Euler–Rayleigh sums for a confined well in two dimensions

(a) A particle in two dimensions is kept in r < 1, with ∂ψ/∂n = −4ψ at r = 1. It has H = p² − λv, with ħ = 1 and v = 1/r + 1. Enclose the coupling λ₁ above which it has a negative level with angular momentum ℓ = 1. Also bound the next such coupling λ₂ with the same symmetry.
(b) As in (a), with v = 1/r + 2.
(c) As in (a), with v = 1/r + 3.

Bounds are rounded outwards (lower ones down, upper ones up). Gaps and percentages come from the rounded numbers as printed.

(a) Writing ψ = re^(iθ)f(r) makes f a radial function in 4 dimensions, with ∇²f = f″ + 3f′/r and weight r³. The wall sets f′(1) = −5f(1). The regular solution of −∇²f = λvf is Σ(−λ)ᵏfₖ, with f₀ = 1, and each rⁿ in vfₖ puts rⁿ⁺²/((n + 2)(n + 4)) into fₖ₊₁. With cₖ = fₖ(1) + fₖ′(1)/5, Σ(−λ)ᵏcₖ is entire of order ½ and equals Π(1 − λ/λⱼ). Newton's identities give sₖ = Σλⱼ⁻ᵏ, and sₖ^(−1/k) < λ₁ < sₖ₋₁/sₖ.

Order 1:
  f₁ = r/3 + r²/8
  c₁ = 2/5 + 7/40 = 23/40
  s₁ = c₁ = 23/40
so λ₁ ≥ 1.73.

Order 2:
  f₂ = r²/24 + 11r³/360 + r⁴/192
  c₂ = 7/120 + 11/225 + 3/320 = 1679/14400
  s₂ = c₁s₁ − 2c₂ = 529/1600 − 1679/7200 = 1403/14400
so λ₁ ≥ 3.2 and λ₁ ≤ 5.91.

Order 3:
  f₃ = r³/360 + 13r⁴/4320 + 103r⁵/100800 + r⁶/9216
  c₃ = 1/225 + 13/2400 + 103/50400 + 11/46080 = 3917/322560
  s₃ = c₁s₂ − c₂s₁ + 3c₃ = 32269/576000 − 38617/576000 + 3917/107520 = 22767/896000
so λ₁ ≥ 3.401 and λ₁ ≤ 3.835.

So 3.401 ≤ λ₁ ≤ 3.835, a gap of 13% of λ₁ itself. Numerically (uncertified) λ₁ ≈ 3.4503. On the same scale the lower bounds 1.730, 3.200 and 3.401 miss it by 50%, 7.3% and 1.4%, and the upper bounds 5.910 and 3.835 by 71% and 11%.

Removing the first term from s₂, which works best, gives λ₂ ≥ (1403/14400 − 1/3.835²)^(−1/2) ≥ 5.8, against about 10.3 (uncertified).

(b) Order 1:
  f₁ = r/3 + r²/4
  c₁ = 2/5 + 7/20 = 3/4
  s₁ = c₁ = 3/4
so λ₁ ≥ 1.33.

Order 2:
  f₂ = r²/24 + 11r³/180 + r⁴/48
  c₂ = 7/120 + 22/225 + 3/80 = 697/3600
  s₂ = c₁s₁ − 2c₂ = 9/16 − 697/1800 = 631/3600
so λ₁ ≥ 2.38 and λ₁ ≤ 4.28.

Order 3:
  f₃ = r³/360 + 13r⁴/2160 + 103r⁵/25200 + r⁶/1152
  c₃ = 1/225 + 13/1200 + 103/12600 + 11/5760 = 5113/201600
  s₃ = c₁s₂ − c₂s₁ + 3c₃ = 631/4800 − 697/4800 + 5113/67200 = 4189/67200
so λ₁ ≥ 2.522 and λ₁ ≤ 2.812.

Order 4:
  f₄ = r⁴/8640 + r⁵/3024 + 1219r⁶/3628800 + 1823r⁷/12700800 + r⁸/46080
  c₄ = 1/4800 + 1/1512 + 13409/18144000 + 1823/5292000 + 13/230400 = 204193/101606400
  s₄ = c₁s₃ − c₂s₂ + c₃s₁ − 4c₄ = 4189/89600 − 439807/12960000 + 5113/268800 − 204193/25401600 = 472301/19845000
so λ₁ ≥ 2.5459 and λ₁ ≤ 2.6193.

So 2.5459 ≤ λ₁ ≤ 2.6193, a gap of 2.9% of λ₁ itself. Numerically (uncertified) λ₁ ≈ 2.55296. On the same scale the lower bounds 1.3300, 2.3800, 2.5220 and 2.5459 miss it by 48%, 6.8%, 1.2% and 0.28%, and the upper bounds 4.2800, 2.8120 and 2.6193 by 68%, 10% and 2.6%.

Removing the first term from s₂, which works best, gives λ₂ ≥ (631/3600 − 1/2.6193²)^(−1/2) ≥ 5.8, against about 8.01 (uncertified).

(c) Order 1:
  f₁ = r/3 + 3r²/8
  c₁ = 2/5 + 21/40 = 37/40
  s₁ = c₁ = 37/40
so λ₁ ≥ 1.081.

Order 2:
  f₂ = r²/24 + 11r³/120 + 3r⁴/64
  c₂ = 7/120 + 11/75 + 27/320 = 463/1600
  s₂ = c₁s₁ − 2c₂ = 1369/1600 − 463/800 = 443/1600
so λ₁ ≥ 1.9 and λ₁ ≤ 3.35.

Order 3:
  f₃ = r³/360 + 13r⁴/1440 + 103r⁵/11200 + 3r⁶/1024
  c₃ = 1/225 + 13/800 + 103/5600 + 33/5120 = 14687/322560
  s₃ = c₁s₂ − c₂s₁ + 3c₃ = 16391/64000 − 17131/64000 + 14687/107520 = 67219/537600
so λ₁ ≥ 1.999 and λ₁ ≤ 2.215.

So 1.999 ≤ λ₁ ≤ 2.215, a gap of 11% of λ₁ itself. Numerically (uncertified) λ₁ ≈ 2.0219. On the same scale the lower bounds 1.081, 1.900 and 1.999 miss it by 47%, 6.0% and 1.1%, and the upper bounds 3.350 and 2.215 by 66% and 9.6%.

Removing the first term from s₂, which works best, gives λ₂ ≥ (443/1600 − 1/2.215²)^(−1/2) ≥ 3.6, against about 6.56 (uncertified).